Is the CCSD density matrix that of any state? H₂PSH with S–H3 at 2.7 Å, (8e, 8o)

The model geometry is Cs, with these bond lengths in Å: P–S 2.13; P–H1, P–H2 1.42; S–H3 1.35. Angles: H1–P–S 97°, H3–S–P 95°. Dihedral: H1–P–S–H3 −133°. From there S–H3 is set to 2.7 Å, the pieces moving rigidly. H is the Coulomb Hamiltonian of 8 electrons in the 8 natural orbitals of a ¹A′ CASSCF/cc-pVDZ solution, with 13 inner orbitals (10 a′, 3 a″) kept full. This finite model is defined by its integrals in double precision, and its lower bounds say nothing about the continuum.

Orbitals (Cs labels; main atomic weights):
1 (a′): σ(P–H); P 3p 47%, H1/H2 1s 37%
2 (a″): σ(P–H); H1/H2 1s 54%, P 3p 44%
3 (a′): σ(P–S); S 3p 55%, P 3p 37%
4 (a′): σ(S–H3); S 3p 49%, H3 1s 48%
5 (a′): σ*(S–H3); H3 1s 52%, S 3p 46%
6 (a′): σ*(P–S); P 3p 36%, S 3p 32%
7 (a″): σ*(P–H); P 3p 50%, H1/H2 1s 45%
8 (a′): σ*(P–H); H1/H2 1s 42%, P 3p 41%

The determinant Φ with occupations |22220000⟩ lies at −739.8212 hartree. E is H's lowest singlet eigenvalue, in millihartree (mEh) from there, and −E will be called the correlation energy. Which positivity conditions do the CCSD moments break, and does that take the CCSD energy below E?

Energy bounds are rounded outwards (lower ones down, upper ones up), and the Hartree–Fock, MP2, CCSD and CCSD(T) energies towards E. The bounds' gaps, and the percentages that follow, come from the printed numbers.

⟨H⟩ is linear in the one- and two-electron density matrices (the moments), so its minimum under conditions that every state obeys is a lower bound, here certified in interval arithmetic. The minimizing moments are called the optimum. With annihilators a, occupations n = a†a and their total N, ⟨B†B⟩ ≥ 0 for any linear combination B of monomials aa (D), a†a† (Q) or a†a (G). For aaa (T1) or a†aa (T2), the three-electron terms cancel in ⟨B†B + BB†⟩ ≥ 0. The moments are spin-invariant, and obey the sum rules ⟨X(N − 8)⟩ = ⟨XS_z⟩ = 0 for X = 1 or a†a.

Full CI (924 ¹A′ functions) gives a state Ψ with the leading weights |22220000⟩ 0.707, |22202000⟩ 0.255, |22020200⟩ 0.0055, |11220011⟩ 0.0043, |20220020⟩ 0.0034, |22002200⟩ 0.0021. Ψ proves E ≤ −149.089 and is numerically exact, so a lower bound's gap to that is its own slack. MP2, CCSD (iterated from the CISD amplitudes) and CCSD(T) are floating-point values for the same H, on the restricted Hartree–Fock solution that Φ relaxes to. Its HOMO–LUMO gap is 0.29 hartree. In mEh from Φ, it lies at −0.304, MP2 at −83.450, CCSD at −148.265 and CCSD(T) at −148.923.

The CCSD moments are symmetrized matrix elements between its left (Λ) and right states. They obey the sum rules and give its energy, but since the two states differ, squares need not be positive. Like the optima, they are uncertified. In this selection, n with no arrow counts both spins, and S is an orbital's spin.
rounded mean of | Ψ | CCSD | DQG+T1+T2 | DQG
n₁ | 1.981 | 1.981 | 1.980 | 1.976
n₂ | 1.974 | 1.975 | 1.974 | 1.973
n₃ | 1.972 | 1.973 | 1.972 | 1.966
n₄ | 1.468 | 1.473 | 1.468 | 1.469
n₅ | 0.533 | 0.528 | 0.533 | 0.532
n₆ | 0.028 | 0.028 | 0.028 | 0.033
n₇ | 0.022 | 0.022 | 0.022 | 0.026
n₈ | 0.022 | 0.021 | 0.022 | 0.025
a†₅↑a†₅↓a₄↓a₄↑ | −0.440 | −0.439 | −0.440 | −0.440
a†₆↑a†₆↓a₃↓a₃↑ | −0.088 | −0.088 | −0.088 | −0.093
a†₇↑a†₇↓a₂↓a₂↑ | −0.068 | −0.068 | −0.068 | −0.079
S₁·S₂ | −0.006 | −0.006 | −0.006 | −0.004
S₇·S₈ | −0.006 | −0.006 | −0.006 | −0.004

An eigenvalue is the least value of a condition's mean square over B with coefficients of norm 1. For the CCSD moments:
condition | eigenvalue | its operator B
D | −0.00021 | 0.45 a₇↓a₇↑ + 0.42 a₈↓a₅↑ − 0.42 a₈↑a₅↓ + 0.33 a₈↓a₈↑ + 0.29 a₅↓a₅↑ + …
Q | −0.00026 | 0.45 a†₁↑a†₄↓ − 0.45 a†₁↓a†₄↑ − 0.44 a†₄↑a†₄↓ + 0.30 a†₃↑a†₃↓ − 0.29 a†₂↑a†₂↓ + …
G | −0.00061 | 0.69 a†₃↑a₆↓ − 0.51 a†₄↑a₅↓ − 0.29 a†₃↑a₈↓ + 0.28 a†₅↑a₄↓ − 0.21 a†₁↑a₆↓ + …
T1 | −0.00002 | 0.60 a₆↑a₅↓a₄↑ − 0.37 a₆↓a₅↑a₄↑ − 0.27 a₅↓a₅↑a₃↑ − 0.26 a₈↑a₅↓a₄↑ − 0.23 a₆↑a₅↑a₄↓ + …
T2 | −0.0039 | 0.55 a†₄↓a₅↓a₅↑ − 0.46 n₅↑a₄↑ − 0.46 n₅↓a₄↑ + 0.33 n₄↓a₄↑ − 0.15 n₆↓a₄↑ + …

CCSD violates Q, for example on orbitals 1 [σ(P–H)], 4 [σ(S–H3)] and 5 [σ*(S–H3)]. Take B₁ = a†₅↑a†₅↓, B₂ = a†₄↑a†₄↓ and B₃ = a†₁↑a†₄↓.
rounded mean of | Ψ | CCSD
B₁†B₁ = (1−n₅↑)(1−n₅↓) = 1 − n₅↑ − n₅↓ + n₅↑n₅↓ | 0.732042 | 0.734631
B₂†B₂ = (1−n₄↑)(1−n₄↓) = 1 − n₄↑ − n₄↓ + n₄↑n₄↓ | 0.264515 | 0.262240
B₃†B₃ = (1−n₁↑)(1−n₄↓) = 1 − n₁↑ − n₄↓ + n₁↑n₄↓ | 0.002690 | 0.000172
B₁†B₂ = a₅↓a₅↑a†₄↑a†₄↓ = a†₄↑a†₄↓a₅↓a₅↑ | −0.439711 | −0.438840
B₁†B₃ = a₅↓a₅↑a†₁↑a†₄↓ = a†₁↑a†₄↓a₅↓a₅↑ | 0.002199 | 0.005988
B₂†B₃ = −(1 − n₄↓)a†₁↑a₄↑ | −0.000883 | −0.003407
For B = 3B₁ + 5B₂ − 5B₃, the last column gives ⟨B†B⟩ = 9×0.734631 + 25×0.262240 + 25×0.000172 − 30×0.438840 − 30×0.005988 + 50×0.003407 = −0.002511, against 0.055353 in Ψ.

CCSD violates T2, for example on orbitals 2 [σ(P–H)], 4 [σ(S–H3)], 5 [σ*(S–H3)] and 6 [σ*(P–S)]. Take B₁ = a†₅↓a₄↓a₄↑, B₂ = n₂↓a₅↑, B₃ = n₅↓a₅↑ and B₄ = n₆↓a₅↑, with {B₁†, B₂} = {B₁†, B₄} = 0 (braces are anticommutators).
rounded mean of | Ψ | CCSD
{B₁†, B₁} = n₄↑n₄↓(1−n₅↓) + (1−n₄↑)(1−n₄↓)n₅↓ = n₅↓ + n₄↑n₄↓ − n₄↑n₅↓ − n₄↓n₅↓ | 0.99647 | 0.99678
{B₂†, B₂} = n₂↓n₅↑ + n₂↓(1−n₅↑) | 0.98718 | 0.98745
{B₃†, B₃} = n₅↑n₅↓ + (1−n₅↑)n₅↓ | 0.26638 | 0.26384
{B₄†, B₄} = n₅↑n₆↓ + (1−n₅↑)n₆↓ | 0.01404 | 0.01379
{B₁†, B₃} = a†₄↑a†₄↓a₅↓a†₅↓a₅↓a₅↑ = a†₄↑a†₄↓a₅↓a₅↑ | −0.43971 | −0.43884
{B₂†, B₃} = n₂↓n₅↑n₅↓ + n₂↓(1−n₅↑)n₅↓ = n₂↓n₅↓ | 0.26280 | 0.26371
{B₂†, B₄} = n₂↓n₅↑n₆↓ + n₂↓(1−n₅↑)n₆↓ = n₂↓n₆↓ | 0.01294 | 0.01288
{B₃†, B₄} = n₅↑n₅↓n₆↓ + (1−n₅↑)n₅↓n₆↓ = n₅↓n₆↓ | 0.00377 | 0.00011
For B = 5B₁ − 3B₂ + 11B₃ + 3B₄, the last column gives ⟨B†B + BB†⟩ = 25×0.99678 + 9×0.98745 + 121×0.26384 + 9×0.01379 − 110×0.43884 − 66×0.26371 − 18×0.01288 + 66×0.00011 = −0.04654, against 0.45771 in Ψ.

The lower bounds L are:
conditions | L | gap over −E | seconds
DQ | −435.200 | 192% | 0.1
DQG | −155.821 | 4.5% | 0.2
DQG+T1 | −150.739 | 1.1% | 0.5
DQG+T1+T2 | −149.220 | 0.088% | 4.0
Each comes with an identity ⟨H⟩ − L = a sum of squares, which holds for any moments that obey the sum rules. Split by condition, the certificates found give, in mEh:
certificate | moments | D | Q | G | T1 | T2 | rounding | ⟨H⟩ − L
DQ | Ψ | 139.175 | 146.935 | – | – | – | 0.001 | 286.111
DQ | CCSD | 139.747 | 147.188 | – | – | – | 0.000 | 286.935
DQG | Ψ | 1.106 | 0.658 | 4.966 | – | – | 0.002 | 6.732
DQG | CCSD | 1.068 | 0.677 | 5.812 | – | – | −0.001 | 7.556
DQG+T1 | Ψ | 0.069 | 0.084 | 0.480 | 1.015 | – | 0.002 | 1.650
DQG+T1 | CCSD | 0.126 | 0.066 | 1.120 | 1.163 | – | −0.001 | 2.474
DQG+T1+T2 | Ψ | 0.002 | 0.003 | 0.038 | 0.013 | 0.074 | 0.001 | 0.131
DQG+T1+T2 | CCSD | 0.025 | 0.010 | 0.195 | 0.054 | 0.671 | 0.000 | 0.955

CCSD is at least 0.824 mEh above E (about 0.55% of −E), although no state has its moments. CCSD(T) is at least 0.166 mEh above E (about 0.11% of −E). MP2 is at least 65.639 mEh above E (about 44% of −E).